The lowest [3,1]D level of four electrons on a many-valley donor of charge 5, from its neighbours in Z

In an isotropic effective-mass model, four electrons with spin and valley labels are bound to a fixed charge Z = 5. In the continuum and in effective hartree, H = Σᵢ(pᵢ²/2 − 5/rᵢ) + Σᵢ<ⱼ 1/rᵢⱼ. The sector [3,1]D has an orbital function of Young symmetry [3,1] (three electrons can share an orbital, but not four), L = 2 and even parity, with multiplets at E₁ ≤ E₂ ≤ …. Separate calculations give lower bounds on E₁ for two other values of the attracting charge Z, and for each a trial state with kinetic energy at most T, ⟨Σ1/rᵢ⟩ at least A and repulsion at most B:
Z | E₁ ≥ | T | A | B
4 | −17.4505 | 17.3556 | 10.2372 | 6.2380
6 | −44.0564 | 44.0522 | 16.4592 | 10.6516
What do these prove about E₁ at Z = 5, with no new integrals?

Bounds are rounded outwards (lower ones down, upper ones up), with square roots rounded up and E₁/Z² down. Gaps come from the printed bounds.

E₁ is a minimum over states, so each row gives an upper bound T − 5A + B. Shrinking all lengths by s makes that s²T − s(5A − B), whose least value is −(5A − B)²/(4T).
From Z = 4: 5A − B = 44.9480, so E₁ ≤ −27.5924 as it stands, and E₁ ≤ −29.1018 at s ≈ 1.2949.
From Z = 6: 5A − B = 71.6444, so E₁ ≤ −27.5922 as it stands, and E₁ ≤ −29.1297 at s ≈ 0.8132.

Without repulsion the sector begins with 1s³3d at −38.8889, so E₁ ≥ −(14/9)Z² ≥ −38.8889. Gaps below are measured from −29.1297, relative to the 9.7592 between these two.

1. In lengths 1/Z, H/Z² has a unit attracting charge and a positive repulsion of strength 1/Z. So E₁/Z² can only rise as Z falls, and E₁ ≥ (5/6)² × (−44.0564) ≥ −30.5948, a gap of 15%.
2. A minimum of linear functions of Z is concave, and lies above its chords. As 5 = (1/2)·4 + (1/2)·6, E₁ ≥ (1/2)(−17.4505) + (1/2)(−44.0564) ≥ −30.7535, a gap of 17%. Even −(14/9)Z² alone would lose (14/9) × 1 × 1 = 1.56 to this chord, against the 1.62 lost here.
3. Likewise E₁/Z² is concave in 1/Z. As 1/5 = (2/5)/4 + (3/5)/6, E₁ ≥ 25[(2/5)(−1.0906563) + (3/5)(−1.2237889)] ≥ −29.2634, a gap of 1.4%.
4. By the dilation above, √(−E₁) is a maximum of the linear functions (ZA − B)/(2√T), so it's convex in Z. Then √(−E₁) ≤ (1/2) × 4.177380 + (1/2) × 6.637500, and E₁ ≥ −29.2405, a gap of 1.1%.
5. Its slope never exceeds the limit √(14/9), so Z = 4 alone gives √(−E₁) ≤ 4.177380 + 1 × 1.247220, and E₁ ≥ −29.4263, a gap of 3.0%.

Thus −29.2405 ≤ E₁ ≤ −29.1297, by step 4. Uncertified, an interpolation of separate variational energies at Z = 4, 6, 10 and 18 gives E₁ ≈ −29.1483, and step 4 with those energies as inputs gives −29.1771. So of the gap of 0.1108, about 0.0186 is in the borrowed trial state, 0.0288 in the chord and 0.0634 in the given lower bounds.